Weighted clusters for the spin-1/2 XY model on the bond-decorated dice lattice, J = (0.3, 1), Δ = 0

Spins 1/2 sit on the infinite dice lattice with an extra site on every bond. Its 2D cell has nine sites (A, B1, B2, C1 to C6), and C1(1,0) is C1 shifted by (1,0) cells. Each cell's twelve bonds form two symmetry classes:
class 1, J₁ = 0.3: B1–C1, B1–C2, B1–C3, B2–C4, B2–C5, B2–C6 (making three-arm stars)
class 2, J₂ = 1: A–C1(1,0), A–C2, A–C3(0,1), A–C4, A–C5(1,−1), A–C6(1,0) (making six-arm stars)
H = Σ J (SˣᵢSˣⱼ + SʸᵢSʸⱼ + Δ SᶻᵢSᶻⱼ) counts each bond once, with Δ = 0 and ħ = 1. Bound the ground-state energy per site, e.

Bounds are rounded outwards (lower ones down, upper ones up). Unless stated otherwise, gaps and percentages come from the printed numbers.

Let t₁, t₂ be the means of ⟨SˣSˣ + SʸSʸ⟩ over each class and z₁, z₂ those of ⟨SᶻSᶻ⟩ over each class. Then e = 0.2 t₁ + (2/3)t₂. One bond splits by its total Sᶻ, with levels −0.15, 0.15, 0 in class 1; −0.5, 0.5, 0 in class 2. Term by term, e ≥ −(2/3) × 0.15 − (2/3) × 0.5 > −0.4334.

Any state bounds e from above. These repeat a unit along the given cell vectors, perhaps with commuting or disjoint gates on top, so that interval arithmetic can evaluate them on the infinite lattice.
optimized unit | repeated by | e ≤
nine unentangled spins | (1,0) (0,1) | −0.2166
nine spins with 12 commuting gates exp(−iθSᶻSᶻ), one a bond, in local axes | (1,0) (0,1) | −0.2370
one 16-site and one 11-site cluster | (1,1) (1,−2) | −0.2379
one 16-site and one 11-site cluster joined by six 4-site gates | (1,0) (1,−3) | −0.2407

For Anderson's cluster bound, spread one cell's total couplings, 1.8 for t₁, 6 for t₂, 0 for z₁ and 0 for z₂, over the matching terms in a cluster, to make an operator W. Averaged over its symmetry copies, ⟨W⟩ = 9e in the ground state, so e ≥ λ/9 for its lowest eigenvalue λ. The weights can be tuned, and other terms added with weights that cancel over equivalent places, since neither changes that average. These are six of 45 clusters tried with tuned weights, each the best trade-off of bound and simplicity in its size range, except V, picked as a weaker contrast:
I, C1 with its two neighbours and two further sites: C1, A(−1,0), B1, C6, C5(0,−1)
II, A with five of its six neighbours and one further site: A, C1(1,0), C2, C3(0,1), C6(1,0), C5(1,−1), B1(1,0)
III, C1 with its two neighbours and six further sites: C1, A(−1,0), B1, C6, C5(0,−1), C2(−1,0), C3(−1,1), C2, C3
IV, C1 with its two neighbours and nine further sites: C1, A(−1,0), B1, C4(−1,0), C6, C5(0,−1), C2(−1,0), C3(−1,1), C2, C3, B2, B2(0,−1)
V, a dodecagon: A, C4, B2, C5, A(−1,1), C6(0,1), B2(0,1), C4(0,1), A(0,1), C5(1,0), B2(1,0), C6(1,0)
VI, C1 with its two neighbours and eleven further sites: C1, A(−1,0), B1, C4(−1,0), C6, C5(0,−1), C2(−1,0), C3(−1,1), C2, C3, B2, B2(0,−1), B1(−1,0), B1(−1,1)

The table has certified lower bounds on e, with the number of free weights in brackets. The gap is from a row's best bound to the best trial state's energy, relative to that energy's magnitude, 0.2407.
cluster | sites | bonds by class | equal weights | tuned weights | added pair terms | added four-site terms | gap | seconds
I | 5 | 1+3 | −0.2851 | −0.2796 (2) | none free | none free | 16% | 0.1
II | 7 | 1+5 | −0.2751 | −0.2634 (4) | −0.2605 (10) | −0.2599 (49) | 8.0% | 0.4
III | 9 | 3+5 | −0.2573 | −0.2538 (6) | −0.2525 (14) | not run | 4.9% | 0.6
IV | 12 | 5+6 | −0.2517 | −0.2479 (10) | −0.2466 (38) | not run | 2.5% | 4
V | 12 | 6+6 | −0.2874 | none free | none free | not run | 19% | 0.3
VI | 14 | 7+6 | −0.2486 | −0.2464 (12) | −0.2454 (58) | not run | 2.0% | 24
On VI, tuned weights close 28% of the gap from −0.2486 and added pair terms 13%. The 9 sites of III beat the 12 of V by 0.0349.

Number the sites of IV from 1 to 12. Each row's terms share its weight evenly.
for | terms | equal weight | mean in a ground state of that W | tuned weight
t₁ | 1–3 | 0.36 | −0.250 | 1.2
t₁ | 3–9, 3–10 | 0.72 | −0.339 | 0.4
t₁ | 5–11, 6–12 | 0.72 | −0.351 | 0.2
t₂ | 1–2 | 1 | −0.277 | 2.2
t₂ | 2–4 | 1 | −0.291 | 0.5
t₂ | 2–5, 2–6 | 2 | −0.264 | 2.4
t₂ | 2–7, 2–8 | 2 | −0.291 | 0.9
z₁ | 1–3 | 0 | −0.041 | −0.6
z₁ | 3–9, 3–10 | 0 | −0.096 | 0.3
z₁ | 5–11, 6–12 | 0 | −0.105 | 0.3
z₂ | 1–2 | 0 | −0.040 | −1
z₂ | 2–4 | 0 | −0.045 | 0.5
z₂ | 2–5, 2–6 | 0 | −0.037 | −0.5
z₂ | 2–7, 2–8 | 0 | −0.045 | 1
Equal weights let t₁ be −0.351 on 5–11 but −0.250 on the equivalent 1–3. Tuning gives these two terms the weights 0.10 and 1.2, and both means become −0.301 in a mixture of the tuned W's lowest states. For total Sᶻ = 0, 1, 2, 3, 4, W's lowest levels are −2.2315, −2.2178, −2.1697, −2.0559, −1.8083, and no other sector goes below the least of them. With these rounded weights, interval Cholesky factorization proves W ≥ −2.2315, so e ≥ −0.2480. The table's −0.2479 comes from a separate certificate, with the weights tuned to seven decimals.

That optimum still tells apart operators that the lattice makes equivalent. Added terms equalize the sets (a), (b) and (c) in turn, each the best of up to four tried, using eight of the 28 further free weights.
set | added terms | mean just before its turn | weight
(a) | SˣSˣ + SʸSʸ on 1–11, 1–12 | −0.234 | −0.073
(a) | SˣSˣ + SʸSʸ on 3–5, 3–6 | −0.235 | 0.477
(a) | SˣSˣ + SʸSʸ on 7–12, 8–11 | −0.266 | −0.35
(a) | SˣSˣ + SʸSʸ on 9–11, 10–12 | −0.270 | −0.054
(b) | Sᶻ₃Sᶻ₇, Sᶻ₃Sᶻ₈ | −0.006 | 0.039
(b) | Sᶻ₄Sᶻ₁₁, Sᶻ₄Sᶻ₁₂ | −0.026 | −0.09
(b) | Sᶻ₆Sᶻ₁₁, Sᶻ₅Sᶻ₁₂ | −0.006 | 0.051
(c) | Sᶻ₁Sᶻ₁₁, Sᶻ₁Sᶻ₁₂ | −0.011 | 0.121
(c) | Sᶻ₃Sᶻ₅, Sᶻ₃Sᶻ₆ | −0.014 | −0.355
(c) | Sᶻ₈Sᶻ₁₁, Sᶻ₇Sᶻ₁₂ | −0.0002 | 0.235
(c) | Sᶻ₉Sᶻ₁₁, Sᶻ₁₀Sᶻ₁₂ | −0.006 | −0.001
The 14 earlier weights are now 0.816, 0.336, 0.648, 1.569, 0.398, 3.012, 1.021, −0.281, 0.336, −0.055, −0.502, 0.586, −0.947, 0.863. With this rounding, W ≥ −2.2237, so e ≥ −0.2471, a gain of 0.0009. With unrounded weights, the three steps bring 48%, 17% and 36% of the gain (101% in all, owing to rounding). The table's −0.2466 comes from a separate certificate, with all 38 free weights tuned to seven decimals.

The best lower bound is the table's entry for VI with added pair terms, whose certificate isn't printed. So −0.2454 ≤ e ≤ −0.2407, which is 0.0241 to 0.0288 below the unentangled state's −0.2166. Quantum Monte Carlo on 900 sites at temperature 1/40 gives an uncertified −0.2412 ± 0.0001, 89% of the way from the lower bound to the upper.
uncertified mean | optimum of cluster VI | best trial state | difference × coefficient in e
t₁ | −0.2945 | −0.2745 | 0.0040
t₂ | −0.2796 | −0.2788 | 0.0005
z₁ | −0.0572 | −0.0463 | 0.0000
z₂ | −0.0411 | −0.0408 | 0.0000
The last column adds up to 0.0045, which differs from cluster VI's gap of 0.0047 owing to rounding.

Retuning cluster IV, without added terms, at other values of Δ gives these bounds, beside its uncertified means:
Δ | e ≥ | t₁ | t₂ | z₁ | z₂
−0.6 | −0.2267 | −0.29 | −0.28 | −0.04 | −0.03
−0.4 | −0.2330 | −0.29 | −0.28 | −0.05 | −0.04
−0.2 | −0.2401 | −0.30 | −0.28 | −0.06 | −0.04
0.2 | −0.2565 | −0.30 | −0.28 | −0.07 | −0.05
0.4 | −0.2657 | −0.31 | −0.28 | −0.08 | −0.05
0.8 | −0.2870 | −0.31 | −0.27 | −0.09 | −0.06
Used as a trial state at another Δ, the original ground state has energy e + (0.2 z₁ + (2/3)z₂)(Δ), which can't be below that row's bound. Since e ≤ −0.2407, Δ = 0.8 gives 0.2 z₁ + (2/3)z₂ ≥ (−0.2870 + 0.2407)/0.8 ≥ −0.058 and Δ = −0.6 gives 0.2 z₁ + (2/3)z₂ ≤ (−0.2267 + 0.2407)/(−0.6) ≤ −0.023.